Closed-form bounds for a C₂₂H₁₆ hydrocarbon with four hexagons in the Hubbard model

The molecule is C₂₂H₁₆, with the SMILES C=Cc1cccc2c1ccc1cccc(-c3ccccc3)c12. Its 22 carbons, numbered in that order, have one π orbital each, and the 25 bonds are 1–2–…–21, 3–8, 7–22, 11–22, 15–22 and 16–21. The Hamiltonian is H = −t Σ hᵢⱼ + U Σ nᵢ↑nᵢ↓, where hᵢⱼ = Σσ (c†ᵢσ cⱼσ + h.c.) hops along a bond. Here t = 1 and U = 2.4, so energies are in units of t.

We bracket E₀, the lowest energy of this finite lattice model with 22 π electrons, from the bond graph and its spectrum. Working figures are rounded, while bounds come from interval arithmetic.

Bounds are rounded outwards (lower ones down, upper ones up), and working figures to the nearest. Gaps and percentages come from the printed bounds.

The graph is bipartite, with the 11 atoms 1, 3, 5, 7, 9, 11, 13, 15, 17, 19 and 21 on one sublattice and 11 on the other, so by Lieb's theorem the ground state has spin 0. Its adjacency matrix A has no zero eigenvalues, and the eigenvalues are ±x, where y = x² solves y¹¹ − 25y¹⁰ + 265y⁹ − … − 100 = 0. So x = 2.5117, 2.1948, 1.9622, 1.5583, 1.5038, 1.3125, 1 (three times), 0.6018 and 0.4995. Dropping the repulsion gives E₀ ≥ −2Σx ≥ −30.290.

Langer and Mattis's bound splits H − 13.2 by spin, into two copies of Tσ + 0.6Σsᵢ(nᵢσ − ½), where Tσ is one spin's hopping and sᵢ = 2nᵢ,−σ − 1 = ±1 is conserved. With s the diagonal matrix of those signs, each is at least −½tr√(A² + 0.36 − 0.6(As + sA)). Changing sign on one sublattice reverses only the last term, so by concavity it can be dropped:
E₀ ≥ 13.2 − tr√(A² + 0.36) ≈ 13.2 − 2(2.5824 + 2.2753 + 2.0519 + 1.6698 + 1.6191 + 1.4431 + 3×1.1662 + 0.8498 + 0.7807) = −20.3414, and the certified bound is E₀ ≥ −20.342.

Counting closed walks avoids the eigenvalues. From tr A² = 50, Jensen's inequality gives E₀ ≥ 13.2 − 22√(25/11 + 0.36) ≥ −22.497. The graph has 25 bonds, 35 two-bond paths, 51 three-bond paths, seven three-armed stars and four 6-cycles, so tr A⁴ = 2×25 + 4×35 = 190 and tr A⁶ = 2×25 + 12×35 + 6×51 + 12×7 + 12×4 = 908. The Gauss rule with these moments of y = x² has nodes at the roots of 140y² − 873y + 775, 1.072 and 5.164, with weights 15.544 and 6.456. It can only overestimate √(y + 0.36), whose fourth derivative is negative, so E₀ ≥ −20.575, which recovers 89% of the 2.155 that Jensen lost.

For upper bounds, let the two spins fill the negative levels of −A with opposite staggered potentials ±Δ. At Δ = 0.4, with ω = √(x² + Δ²), each eigenvalue ±x contributes −x²/ω to the hopping energy and Δ/ω to the total staggered moment.

x | eigenvalues | ω | x²/ω | Δ/ω
2.5117 | 2 | 2.543 | 2.481 | 0.157
2.1948 | 2 | 2.231 | 2.159 | 0.179
1.9622 | 2 | 2.003 | 1.922 | 0.200
1.5583 | 2 | 1.609 | 1.509 | 0.249
1.5038 | 2 | 1.556 | 1.453 | 0.257
1.3125 | 2 | 1.372 | 1.256 | 0.292
1.0000 | 6 | 1.077 | 0.929 | 0.371
0.6018 | 2 | 0.723 | 0.501 | 0.553
0.4995 | 2 | 0.640 | 0.390 | 0.625

The hopping energy is −28.916, and the moment per atom is m = 0.3295. Each atom's double occupancy is (1 − mᵢ²)/4, and uneven moments only lower the total, so this spin-density wave's repulsion is at most 13.2(1 − m²) ≈ 11.767, and E₀ ≤ −17.148. A self-consistent unrestricted determinant reaches −17.188, with |n↑ − n↓| = 0.61 (1), 0.45 (2), 0.37 (4, 6, 10), 0.35 (9, 12), 0.33 (5, 14), 0.31 (3), 0.30 (13), 0.27 (15, 17, 21), 0.26 (8, 19), 0.25 (7, 18, 20, 22), 0.23 (11) and 0.21 (16) on the atoms in brackets.

The free determinant Φ can also be mixed with Σ(nᵢ↑ − ½)(nᵢ↓ − ½)Φ. Φ's bond orders pᵢⱼ = (sign A)ᵢⱼ are 0.900 (1–2), 0.423 (2–3), 0.641 (3–4), 0.523 (3–8), 0.640 (4–5), 0.691 (5–6), 0.583 (6–7), 0.545 (7–8), 0.471 (7–22), 0.523 (8–9), 0.766 (9–10), 0.509 (10–11), 0.570 (11–12), 0.547 (11–22), 0.699 (12–13), 0.636 (13–14), 0.647 (14–15), 0.381 (15–16), 0.545 (15–22), 0.615 (16–17), 0.678 (17–18) and 0.659 (18–19) up to symmetry. Before rounding, they have Σp⁴ = 4.127 over all pairs and Σp³ = 6.089 over bonds. By Wick's theorem the new state has norm² v = (22 + 2×4.127)/16 = 1.891, and lies (30.289 + 2×6.089)/(4v) = 5.614 above Φ. This two-state mixture has about −17.089 + 2.807 − √(2.807² + 5.76v), and gives E₀ ≤ −18.614.

With the two-state mixture, −20.342 ≤ E₀ ≤ −18.614, a gap of 9.3% of that state's binding energy from separate atoms. Redoing the closed-form constructions at other U, with Δ retuned (to 0, the free determinant, for U ≤ 2), gives:

U | E₀ ≥ | ≤ spin-density wave | ≤ two-state mixture | gap to the best of these
0.5 | −27.696 | −27.539 | −27.622 | 0.27%
1 | −25.405 | −24.789 | −25.107 | 1.2%
2 | −21.612 | −19.289 | −20.411 | 5.9%
4 | −16.306 | −11.504 | −11.657 | 40%
8 | −10.541 | −6.108 | 5.166 | 73%
16 | −5.926 | −3.106 | 38.339 | 91%